Density-matrix conditions for a C₉H₉ cation with one triangle in the Hubbard model

The neutral parent is C₉H₉, with the SMILES [CH2]C(=C)C1=CC1=CC=C. Its nine carbons, numbered in that order, have one π orbital each, and the nine bonds are 1–2–3, 4–5–6–7–8–9, 2–4 and 4–6. The Hamiltonian is H = −t Σ hᵢⱼ + U Σ nᵢ↑nᵢ↓, where hᵢⱼ = Σσ (c†ᵢσ cⱼσ + h.c.) hops along a bond. Here t = 1 and U = 1, so energies are in units of t.

We bound E₀, the lowest energy of this finite lattice model with eight π electrons and any spin, by minimizing ⟨H⟩ under conditions that every two-electron density matrix obeys. The dual solutions are verified in interval arithmetic.

Bounds are rounded outwards (lower ones down, upper ones up). Gaps, gains and their percentages come from the printed numbers.

The Hückel levels are −2.410, −1.569, −1.220, −0.179, 0, 0.735, 1, 1.689 and 1.954, so eight free electrons close a shell below a gap of 0.179. The best determinant found, with Sᶻ = 1, gives E₀ ≤ −9.0093 and a Lanczos vector of spin 1 over 15,876 determinants gives E₀ ≤ −9.1274, a correlation energy of 0.1181.

Averaged over spin rotations and the symmetry (1↔3), the one- and two-electron density matrices have 1218 distinct entries, which fix ⟨H⟩ and are tied by ⟨Σnᵢ⟩ = 8 and ⟨c†c(Σnᵢ − 8)⟩ = 0. Condition D asks for ⟨A†A⟩ ≥ 0 for every combination A of products cc, which gives blocks of 45 singlet and 36 triplet pairs. Alone, it lets all 28 electron pairs take the ground state of two electrons with the one-body terms divided by 7. That energy is at least −0.6065 for a singlet and −0.5684 for a triplet, so E₀ ≥ 28×(−0.6065) = −16.9820. This puts 7.31 electrons in one orbital.

Q does the same for c†c†, and G for c†c less a constant, with 81 charge and 81 spin operators. T1 and T2 ask for ⟨A†A + AA†⟩ ≥ 0 with A made of ccc or of c†cc, in which three-electron terms cancel. Here their terms lie on at most two atoms or on one of the 10 connected triples. Symmetry splits the blocks further.

conditions | largest block | seconds | E₀ ≥ | gap/correlation energy
DQ | 37 | 1.2 | −9.544 | 353%
DG | 65 | 3.3 | −9.1967 | 59%
DQG | 65 | 3.8 | −9.1800 | 45%
DQG + T1 | 74 | 5.1 | −9.1668 | 33%
DQG + T2 terms within a bond | 65 | 4.0 | −9.1800 | 45%
DQG + T2 terms on any two atoms | 179 | 6.9 | −9.1630 | 30%
DQG + T1 + T2 | 230 | 12 | −9.1488 | 18%

The optima found violate the missing conditions by these lowest eigenvalues, for A with a unit vector of coefficients over distinct products of spin orbitals.

optimum | Q (singlet, triplet) | G (charge, spin) | T1 (spin ½, 3/2) | T2 (spin ½, 3/2)
D | −2.8, −2.8 | −4.2, −22 | −2.7, −2.3 | −15, −15
DQ | imposed | −0.14, −0.10 | −0.031, −0.014 | −0.13, −0.11
DG | −0.042, −0.0029 | imposed | −0.024, −0.0049 | −0.034, −0.0067
DQG | imposed | imposed | −0.0039, −0.0029 | −0.0076, −0.0066
DQG + T1 | imposed | imposed | imposed | −0.0082, −0.0043

A most violated T2 operator at the DQG optimum has 20%, 77% and 3% of its weight on one, two and three atoms. Of the 0.0312 that T1 and T2 gain together, T1 alone brings 42% and T2 within bonds 0%. Taking one block out of DQG lowers its unrounded bound by 0.110 for G's spin block, 0.025 for D's singlets, 0.015 for Q's singlets, 0.015 for G's charge block and 0.002 for D's triplets, and by under 0.001 for Q's triplets. Some of the uncertified optimal moments compare with the symmetry-averaged trial state's as follows.

moment | DQ | DQG | all five | trial state
⟨n₁⟩ | 0.920 | 0.946 | 0.950 | 0.957
⟨n₂⟩ | 0.985 | 0.995 | 0.996 | 0.999
⟨n₄⟩ | 0.768 | 0.756 | 0.755 | 0.750
⟨n₅⟩ | 0.742 | 0.724 | 0.719 | 0.717
⟨n₆⟩ | 0.810 | 0.796 | 0.794 | 0.789
⟨n₁↑n₁↓⟩ | 0.061 | 0.108 | 0.115 | 0.122
⟨n₂↑n₂↓⟩ | 0.143 | 0.209 | 0.215 | 0.219
⟨n₄↑n₄↓⟩ | 0.048 | 0.108 | 0.115 | 0.118
⟨n₅↑n₅↓⟩ | 0.043 | 0.095 | 0.098 | 0.102
⟨n₆↑n₆↓⟩ | 0.065 | 0.123 | 0.132 | 0.135
⟨h₁₂⟩ | 1.263 | 1.264 | 1.265 | 1.272
⟨h₂₄⟩ | 0.728 | 0.763 | 0.771 | 0.756
⟨h₄₅⟩ | 1.285 | 1.280 | 1.282 | 1.286
⟨h₄₆⟩ | 0.974 | 1.015 | 1.018 | 1.027
⟨h₅₆⟩ | 1.113 | 1.156 | 1.161 | 1.169
⟨S₁·S₂⟩ | −0.363 | −0.222 | −0.210 | −0.207
⟨S₂·S₄⟩ | −0.115 | −0.071 | −0.068 | −0.062
⟨S₄·S₅⟩ | −0.336 | −0.187 | −0.181 | −0.178
⟨S₄·S₆⟩ | −0.170 | −0.113 | −0.109 | −0.108
natural occupation 3 | 1.970 | 1.972 | 1.973 | 1.976
natural occupation 4 | 1.066 | 1.014 | 1.010 | 1.000
natural occupation 5 | 0.903 | 0.973 | 0.983 | 0.998
natural occupation 6 | 0.030 | 0.029 | 0.026 | 0.022

As U varies, the first three rungs give these lower bounds.

U | best determinant | trial spin | E₀ ≤ | DQ | DG | DQG | last gap/correlation energy
−4 | −20.065 | 0 | −21.126 | −112.910 | −21.506 | −21.405 | 26%
1 | −9.0093 | 1 | −9.1274 | −9.544 | −9.1967 | −9.1800 | 45%
2 | −7.541 | 1 | −7.962 | −8.977 | −8.174 | −8.130 | 40%
4 | −5.327 | 1 | −6.348 | −8.340 | −6.892 | −6.789 | 43%
8 | −3.410 | 1 | −4.764 | −7.781 | −5.895 | −5.654 | 66%
16 | −2.500 | 1 | −3.670 | −7.401 | −5.377 | −4.979 | 112%